A ladder of bounds on the lowest ¹A′, ³A′ and ³A″ levels of BeHeH⁵⁺ (isosceles triangle with apex angle 90°, R = 2 bohr)

Two electrons move in the continuum around fixed nuclei: He and H are each a distance R from Be, at an angle of 90°, where R = 2. In atomic units Ĥ = h₁ + h₂ + 1/r₁₂, with h = −∇²/2 − 2/r_He − 4/r_Be − 1/r_H. Energies omit the nuclear repulsion, 4/2 + 8/2 + 2/2.828 ≈ 6.707. The point group is Cs, with He at (1.46, 0, 0), Be at (−0.50, −0.39, 0) and H at (−0.90, 1.57, 0). In each of the sectors ¹A′ (totally symmetric), ³A′ and ³A″ (transforming like z), the levels are E₀ ≤ E₁ ≤ …, with each multiplet counted once. Enclose E₀.

Bounds are rounded outwards (lower ones and ρ down, upper ones up). Percentage gaps come from the printed numbers.

The simplest bound unites the centres. With the hydrogen-like g_A = −∇²/2 − 7/r_A, h = (2/7)g_He + (4/7)g_Be + (1/7)g_H, so dropping the repulsion and filling each g's shells gives at least −49 for singlets (1s²) and −30.625 for triplets (1s 2s). The states of h below −1.32 are counted by the eigenvalues above 1 of its Birman–Schwinger kernel. Expanding that in 1950 Sturmians, with a bound on the rest, shows that eigenvalue number 26 is at most 0.98, so there are only 25: 17×a′ + 8×a″. Gaussian orbitals |i⟩ approximate those, and 7×a′ + 2×a″ more allow for correlation. Bounds on their residuals prove h ≥ Σ eᵢ|i⟩⟨i| − 1.32(1 − P), where P projects on all 34. These are the main ones used below, with their radius about the centre of charge, their mean inverse distance from each kind of centre (which shows where they sit) and their e:

orbital | √⟨r²⟩ | ⟨1/r_He⟩ | ⟨1/r_Be⟩ | ⟨1/r_H⟩ | e
1a′ | 0.764 | 0.50 | 4.00 | 0.50 | −9.505
2a′ | 1.42 | 1.78 | 0.66 | 0.40 | −4.525
3a′ | 1.41 | 0.53 | 0.93 | 0.87 | −3.665
1a″ | 1.36 | 0.50 | 1.03 | 0.47 | −3.419
4a′ | 1.4 | 1.02 | 0.99 | 0.43 | −3.255
5a′ | 1.8 | 0.43 | 1.04 | 0.42 | −3.173
2a″ | 2.0 | 0.67 | 0.58 | 0.38 | −2.336
3a″ | 2.2 | 0.41 | 0.55 | 0.54 | −2.119
4a″ | 2.8 | 0.35 | 0.52 | 0.34 | −1.833

¹A′ has 24·25/2 (a′⊗a′) + 10·11/2 (a″⊗a″) = 355 configurations. ³A′ has 24·23/2 (a′⊗a′) + 10·9/2 (a″⊗a″) = 321 configurations. ³A″ has 24·10 (a′⊗a″) = 240 configurations. Without repulsion a configuration has its bare energy, the sum of its e. A state with an electron outside P is only known to lie above −9.505 − 1.32 = −10.825, a ceiling on every bound from these orbitals. Bazley's projection restores part of the repulsion: by Cauchy–Schwarz, 1/r₁₂ is at least the operator that is (Q r₁₂ Q)⁻¹ on a set Q of configurations and 0 elsewhere, so that replacement lowers every level.

Alone in Q, a configuration is lifted by 1/⟨r₁₂⟩, which is less than its true ⟨1/r₁₂⟩, while the others stay at their bare energies. The lowest few are:

sector | configuration | bare | ⟨r₁₂⟩ | bare + 1/⟨r₁₂⟩ | ⟨1/r₁₂⟩
¹A′ | (1a′)² | −9.505 − 9.505 = −19.010 | 0.5475 | −17.18 | 2.50
¹A′ | 1a′ 2a′ | −9.505 − 4.525 = −14.030 | 1.816 | −13.48 | 0.663
¹A′ | 1a′ 3a′ | −9.505 − 3.665 = −13.170 | 1.407 | −12.46 | 0.949
¹A′ | 1a′ 4a′ | −9.505 − 3.255 = −12.760 | 1.430 | −12.06 | 1.01
³A′ | 1a′ 2a′ | −9.505 − 4.525 = −14.030 | 1.833 | −13.48 | 0.617
³A′ | 1a′ 3a′ | −9.505 − 3.665 = −13.170 | 1.459 | −12.48 | 0.827
³A′ | 1a′ 4a′ | −9.505 − 3.255 = −12.760 | 1.493 | −12.09 | 0.862
³A′ | 1a′ 5a′ | −9.505 − 3.173 = −12.678 | 1.424 | −11.98 | 0.839
³A″ | 1a′ 1a″ | −9.505 − 3.419 = −12.924 | 1.304 | −12.16 | 0.924
³A″ | 1a′ 2a″ | −9.505 − 2.336 = −11.841 | 2.141 | −11.37 | 0.560
³A″ | 1a′ 3a″ | −9.505 − 2.119 = −11.624 | 2.146 | −11.16 | 0.542
³A″ | 1a′ 4a″ | −9.505 − 1.833 = −11.338 | 2.511 | −10.94 | 0.500

With Q made of all configurations of the lowest orbitals (28 s in all), each sector's first two levels are bounded as follows:

orbitals | size of Q in ¹A′ | E₀ ≥ | E₁ ≥ | size of Q in ³A′ | E₀ ≥ | E₁ ≥ | size of Q in ³A″ | E₀ ≥ | E₁ ≥
1 | 1 | −17.184 | −14.030 | 0 | −14.030 | −13.170 | 0 | −12.924 | −11.841
2 | 3 | −17.176 | −13.475 | 1 | −13.485 | −13.170 | 0 | −12.924 | −11.841
3 | 6 | −17.165 | −13.473 | 3 | −13.484 | −12.760 | 0 | −12.924 | −11.841
4 | 7 | −17.163 | −13.473 | 3 | −13.484 | −12.760 | 3 | −12.157 | −11.841
6 | 16 | −17.123 | −13.451 | 10 | −13.465 | −12.480 | 5 | −12.153 | −11.841
9 | 31 | −17.112 | −13.448 | 22 | −13.462 | −12.462 | 14 | −12.144 | −11.624
13 | 55 | −17.108 | −13.442 | 42 | −13.458 | −12.451 | 36 | −12.125 | −11.351
25 | 189 | −17.092 | −13.440 | 164 | −13.456 | −12.446 | 136 | −12.121 | −11.333
29 | 255 | −17.077 | −13.433 | 226 | −13.451 | −12.439 | 180 | −12.105 | −11.332
34 | 355 | −16.884 | −13.425 | 321 | −13.445 | −12.421 | 240 | −12.086 | −11.313

For a normalized ψ of K symmetrized correlated Gaussians, λ = ⟨Ĥ⟩ is an upper bound and r = (Ĥ − λ)ψ is the residual. If λ < ρ ≤ E₁, then (Ĥ − E₀)(Ĥ − ρ) ≥ 0, which gives Temple's E₀ ≥ λ − ‖r‖²/(ρ − λ). Even with half its kinetic energy, h is certified to stay above −19.7. So with T the electrons' kinetic energy and any s > 0, Ĥ + c ≥ (T + s)/2 for c = 39.4 + s/2. Dividing the product by Ĥ + c discounts the residual's short wavelengths, and gives the weighted bound E₀ ≥ λ − μ(ρ + c)/(ρ − λ) for a certified μ ≥ 2⟨r|(T + s)⁻¹|r⟩. Both norms are rounded up far enough to cover the rounding of λ.

¹A′ has ρ = −13.425, s = 10 and c = 44.4:

K | λ | ‖r‖² | μ | Temple's bound | weighted bound | seconds
2 | −16.325 | 119 | 0.710 | −57.4 | −23.909 | 0.1
4 | −16.586 | 75.0 | 0.176 | −40.4 | −18.311 | 0.2
8 | −16.654 | 39.6 | 0.0238 | −29.0 | −16.883 | 0.5
16 | −16.6634 | 13.5 | 0.00281 | −20.84 | −16.6903 | 1
32 | −16.66458 | 5.96 | 0.000383 | −18.51 | −16.66825 | 2.2
64 | −16.664734 | 2.32 | 3.00×10⁻⁵ | −17.381 | −16.665021 | 5.5
128 | −16.6647454 | 1.26 | 3.15×10⁻⁶ | −17.054 | −16.6647756 | 16

In the last row ρ − λ = 3.2397454, so the weighted bound subtracts 3.15×10⁻⁶·30.975/3.2397454 ≤ 0.0000302.

³A′ has ρ = −12.421, s = 10 and c = 44.4:

K | λ | ‖r‖² | μ | Temple's bound | weighted bound | seconds
4 | −13.273 | 56.4 | 0.243 | −79.5 | −22.394 | 0.2
8 | −13.385 | 34.5 | 0.0629 | −49.2 | −15.472 | 0.5
16 | −13.418 | 18.4 | 0.0174 | −31.9 | −13.977 | 0.9
32 | −13.4262 | 9.58 | 0.00242 | −22.96 | −13.5032 | 2.0
64 | −13.42736 | 4.54 | 0.000290 | −17.94 | −13.43658 | 5.0
128 | −13.42747 | 1.51 | 3.52×10⁻⁵ | −14.93 | −13.42859 | 14
256 | −13.427484 | 0.938 | 5.64×10⁻⁶ | −14.360 | −13.427664 | 47

In the last row ρ − λ = 1.006484, so the weighted bound subtracts 5.64×10⁻⁶·31.979/1.006484 ≤ 0.000180.

³A″ has ρ = −11.313, s = 10 and c = 44.4:

K | λ | ‖r‖² | μ | Temple's bound | weighted bound | seconds
4 | −11.971 | 51.8 | 0.152 | −90.7 | −19.615 | 0.2
8 | −12.037 | 32.5 | 0.0474 | −57.0 | −14.204 | 0.4
16 | −12.061 | 18.2 | 0.00906 | −36.4 | −12.462 | 1
32 | −12.0652 | 8.84 | 0.00168 | −23.9 | −12.1391 | 2.3
64 | −12.0659 | 3.69 | 0.000303 | −16.97 | −12.0793 | 5.8
128 | −12.06603 | 1.50 | 7.39×10⁻⁵ | −14.06 | −12.06928 | 17
256 | −12.06604 | 1.41 | 5.13×10⁻⁵ | −13.94 | −12.06830 | 52

In the last row ρ − λ = 0.75304, so the weighted bound subtracts 5.13×10⁻⁵·33.087/0.75304 ≤ 0.00226.

Here are the lower bounds together. In brackets is each one's gap to the best upper bound, relative to the ionization energy (the ion's ground energy, from a separate trial function, less this level's upper bound: −9.503 + 16.664 = 7.161 for ¹A′, −9.503 + 13.427 = 3.924 for ³A′, −9.503 + 12.066 = 2.563 for ³A″).

method | ¹A′ | ³A′ | ³A″
united centres | −49 (452%) | −30.625 (438%) | −30.625 (724%)
bare | −19.010 (33%) | −14.030 (15%) | −12.924 (33%)
Bazley, one configuration | −17.184 (7.3%) | −13.485 (1.5%) | −12.158 (3.6%)
Bazley, 34 orbitals | −16.884 (3.1%) | −13.445 (0.45%) | −12.086 (0.78%)
Temple | −17.054 (5.4%) | −14.360 (24%) | −13.94 (73%)
weighted | −16.6647756 (0.00042%) | −13.427664 (0.0046%) | −12.06830 (0.088%)
E₀ ∈ | [−16.6647756, −16.6647454] | [−13.427664, −13.427484] | [−12.06830, −12.06604]

³A′ − ¹A′ is in [3.2370814, 3.2372916], and the first row whose bound on ³A′ proves that order is "bare". ³A″ − ¹A′ is in [4.5964454, 4.5987356], and the first row whose bound on ³A″ proves that order is "bare". Adding at least 6.707 for the centres puts ¹A′ above −9.958, at least 3.639 above separated ground-state Be²⁺ + He²⁺ + H⁺ (at most −(4 − 5/16)² ≤ −13.597, by a screened 1s² trial function). Adding at least 6.707 for the centres puts ³A′ above −6.721, at least 3.279 above separated ground-state Be³⁺ + He⁺ + H⁺ (−8 − 2 = −10). The lowest triplet is ³A′, as the same methods give ³A″ ≥ −12.06830. The last trial functions have these means, which are not bounds (Σ runs over the electrons, and equivalent centres are averaged):

state | kinetic energy | r₁₂ | 1/r₁₂ | Σ1/r_He | Σ1/r_Be | Σ1/r_H
¹A′ | 13.625 | 0.621 | 2.186 | 1.008 | 7.364 | 1.003
³A′ | 10.043 | 1.95 | 0.564 | 2.405 | 4.586 | 0.882
³A″ | 9.416 | 1.54 | 0.783 | 1.021 | 4.816 | 0.960